Bottom of the lowest band, from local energies, in a tetragonal lattice with space group P4₂cm

A particle in the infinite continuum has H = −∇² + V, where

V = 0.6 C₁ − 1.5 C₂ − 0.4 C₃
C₁ = cos x + cos y
C₂ = sin x sin y cos z
C₃ = sin 2z

The coordinates are the phases bᵢ·r of the cell's reciprocal basis, so ∇² = ∂x² + ∂y² + 0.75∂z², with energies in units of ħ²b₁²/2m. Reciprocal vectors G = (h, j, l) have integer entries, and |G|² = h² + j² + 0.75l². Bound the least energy E₀, which is measured from V's mean.

Bounds are rounded outwards (lower ones down, upper ones up). Percentages come from the printed numbers.

Term by term V ≥ −(0.6×2 + 1.5×1 + 0.4×1) = −3.1, and subdividing the cell proves V ≥ v = −1.94. To improve on E₀ ≥ −1.94, write H = (∇ + ∇S)†·(∇ + ∇S) + ε, with S real and periodic. Here ε = V + ∇²S − |∇S|² is the local energy of exp(−S). The first term is nonnegative and annihilates exp(−S), so min ε ≤ E₀ ≤ max ε (Barta).

Build S from C₁, C₂ and C₃. Each symmetrized wave C below has −∇²C = tC, so its coefficient in ∇Cᵢ·∇Cⱼ is that in CᵢCⱼ times (tᵢ + tⱼ − t)/2.

wave | t | size at most
C₁ | 1 | 2
C₂ | 2.75 | 1
C₃ | 3 | 1
C₄ = cos x cos y | 2 | 1
C₅ = sin x sin y sin z | 2.75 | 1
C₆ = cos 2z | 3 | 1
C₇ = cos 2x + cos 2y | 4 | 2
C₈ = cos x sin 2z + cos y sin 2z | 4 | 2
C₉ = sin 2x sin y cos z + sin x sin 2y cos z | 5.75 | 2
C₁₀ = cos 2x cos 2z + cos 2y cos 2z | 7 | 2
C₁₁ = cos 2x cos 2y | 8 | 1
C₁₂ = sin x sin y sin 3z | 8.75 | 1
C₁₃ = cos 2x cos 2y cos 2z | 11 | 1
C₁₄ = cos 4z | 12 | 1

C₁² = 1 + 2 C₄ + (1/2) C₇, so |∇C₁|² = 1 − (1/2) C₇
C₁C₂ = (1/2) C₉, so ∇C₁·∇C₂ = −(1/2) C₉
C₁C₃ = C₈, so ∇C₁·∇C₃ = 0
C₂² = 1/8 + (1/8) C₆ − (1/8) C₇ − (1/8) C₁₀ + (1/8) C₁₁ + (1/8) C₁₃, so |∇C₂|² = 11/32 + (5/32) C₆ − (3/32) C₇ + (3/32) C₁₀ − (5/32) C₁₁ − (11/32) C₁₃
C₂C₃ = (1/2) C₅ + (1/2) C₁₂, so ∇C₂·∇C₃ = (3/4) C₅ − (3/4) C₁₂
C₃² = 1/2 − (1/2) C₁₄, so |∇C₃|² = 3/2 + (3/2) C₁₄

For S = s₁C₁ + s₂C₂ + s₃C₃, ε has mean −s₁² − 0.34375 s₂² − 1.5 s₃², and its terms include C₁ times 0.6 − s₁, C₂ times −1.5 − 2.75 s₂ and C₃ times −0.4 − 3 s₃.

The coefficients 0.6, −6/11 and −2/15 would make ∇²S cancel V. Tuned for a term-by-term estimate, S = 0.23 C₁ − 0.54 C₂ − 0.13 C₃ gives
ε = −0.1784875 + 0.37 C₁ − 0.015 C₂ − 0.01 C₃ − 0.1053 C₅ − 0.0455625 C₆ + 0.0537875 C₇ − 0.1242 C₉ − 0.0273375 C₁₀ + 0.0455625 C₁₁ + 0.1053 C₁₂ + 0.1002375 C₁₃ − 0.02535 C₁₄.
The waves add up to at most 1.6030 in size, so E₀ ≥ −1.782.

Tuned for the true minimum, S = 0.32 C₁ − 0.4 C₂ − 0.12 C₃ gives
ε = −0.179 + 0.28 C₁ − 0.4 C₂ − 0.04 C₃ − 0.072 C₅ − 0.025 C₆ + 0.0662 C₇ − 0.128 C₉ − 0.015 C₁₀ + 0.025 C₁₁ + 0.072 C₁₂ + 0.055 C₁₃ − 0.0216 C₁₄.
At (π/2, π/2, 0), ε ≈ −0.648, and subdivision proves −0.675 ≤ ε ≤ 0.61 everywhere.

Since min ε is concave in S, it can be maximized numerically, and then proved by subdivision. The listed waves join S in order of their terms' sizes in the last ε above. The shortfall is measured from the upper end of −0.4205 ≤ E₀ ≤ −0.4204, which Ritz's method and a Schur complement give in 619 fully symmetric functions (the ground state is positive, so it has that symmetry).

waves in S | rounded coefficients of C₁, C₂, C₃ | E₀ ≥ | relative shortfall | time
C₁, C₂ and C₃ | 0.32, −0.40, −0.12 | −0.675 | 61% | 55 ms
+ C₇, C₉ | 0.45, −0.45, −0.11 | −0.589 | 40% | 0.2 s
+ C₅, C₁₂, C₁₃ | 0.46, −0.49, −0.12 | −0.534 | 27% | 0.7 s
+ C₄, C₆, C₈, C₁₀, C₁₁, C₁₄ | 0.47, −0.49, −0.13 | −0.478 | 14% | 0.6 s
+ 14 more from the previous row's ε | 0.50, −0.52, −0.13 | −0.449 | 6.8% | 1.2 s

Add one wave to C₁, C₂ and C₃ and optimize again, for six of the eleven others. C₅ with a rounded coefficient of −0.0055 gives E₀ ≥ −0.662 (removing 5.1% of the shortfall), C₇ with 0.012 gives −0.642 (13%), C₁₀ with −0.0012 gives −0.664 (4.3%), C₁₂ with 0.0037 gives −0.654 (8.2%) and C₁₃ with 0.0018 gives −0.667 (3.1%). C₉ removes little or nothing.

Second-order perturbation theory gives −0.6²×1/1 − 1.5²×(1/8)/2.75 − 0.4²×(1/2)/3 ≈ −0.4889, which is provably too low, by about 16% of |E₀|.